Inner projections for two particles in a one-dimensional trap, with softened dipolar repulsion

Two particles in ℝ have H = ½(p₁² + p₂² + r₁² + r₂²) + V in oscillator units, with V = 30/(1 + r³) at distance r. E is the lowest level with odd relative parity (as for polarized fermions) and an unexcited centre of mass.

Bounds are rounded outwards (lower ones down, upper ones up). Gaps come from the printed numbers.

Write the state as f(r) times the free r exp(−r²/4). On f, H = 2 + K + V, and means ⟨…⟩ have the weight r² exp(−r²/2). Here Krᵏ = k rᵏ − k(k + 1) rᵏ⁻², so Kr² = −6 + 2r² and Kr³ = −12r + 3r³. Its levels are 0, 2, 4, 6, … ⟨Krᵏ⟩ = 0 and ⟨r⟩ = μ = 2√(2/π) ≈ 1.595769 give ⟨r²⟩ = 3, ⟨r³⟩ = 4μ, ⟨r⁴⟩ = 15, ⟨r⁵⟩ = 24μ, ⟨r⁶⟩ = 105, ⟨r⁷⟩ = 192μ, ⟨r⁸⟩ = 945 and ⟨r⁹⟩ = 1920μ.

Schwarz's inequality gives V ≥ |g⟩⟨g|/⟨g²/V⟩ for any g. Choosing g = (K − ε)f makes this weaker repulsion solvable: it lifts as many of K's levels above ε as the quadratic form G = ⟨fg⟩ + ⟨g²/V⟩ has negative directions. Try f = 1, with Kf = 0 and 1/V = (1 + r³)/30:
⟨(1 + r³)f²⟩ = ⟨1 + r³⟩ = 1 + 4μ.
So G ≈ 0.24610ε² − ε, negative from 0 to 4.063. K's next level is 2, so this proves only E − 2 ≥ 2.

At ε = 2.872, two levels must be lifted:
f = 1 − 0.11r² − 0.017r³
g = −2.212 + 0.204r + 0.09592r² − 0.002176r³
⟨fg⟩ ≈ −1.046
⟨g²/V⟩ ≈ 0.4349;
f = 1 − 3.9r² + 4.4r³
g = 20.528 − 52.8r + 3.4008r² + 0.5632r³
⟨fg⟩ ≈ ⟨20.528 − 52.8r − 76.6584r² + 296.8064r³ − 245.5831r⁴ + 12.76704r⁵ + 2.47808r⁶⟩ ≈ −1333.76
⟨g²/V⟩ ≈ ⟨14.04663 − 72.25856r + 97.58211r² + 2.846568r³ − 73.85551r⁴ + 97.7098r⁵ − 11.18948r⁶ − 1.596949r⁷ + 0.1276887r⁸ + 0.01057314r⁹⟩ ≈ 1332.84.
G ≈ [[−0.6111, 0.0144], [0.0144, −0.92]] is negative definite, so E − 2 ≥ 2.872. Bazley's projection on 1, 2, 4, 8 and 16 of K's eigenfunctions gives 2.000, 2.740, 2.8698, 2.873706 and 2.8737197.

Building f from the first n of 1, r², r³, …, with Rayleigh–Ritz in the same, encloses E − 2. Gaps are relative to V's shift of this level, about 2.87.
n | lower | upper | gap | time
2 | 2.74 | 3.17 | 15% | 9 ms
3 | 2.8729 | 2.8745 | 0.056% | 9 ms
4 | 2.8729 | 2.8743 | 0.049% | 10 ms
6 | 2.873644 | 2.873739 | 0.0033% | 20 ms
8 | 2.8737218 | 2.8737254 | 0.00013% | 30 ms
12 | 2.873724462 | 2.873724538 | 2.6×10⁻⁶% | 60 ms
So 4.873724462 ≤ E ≤ 4.873724538.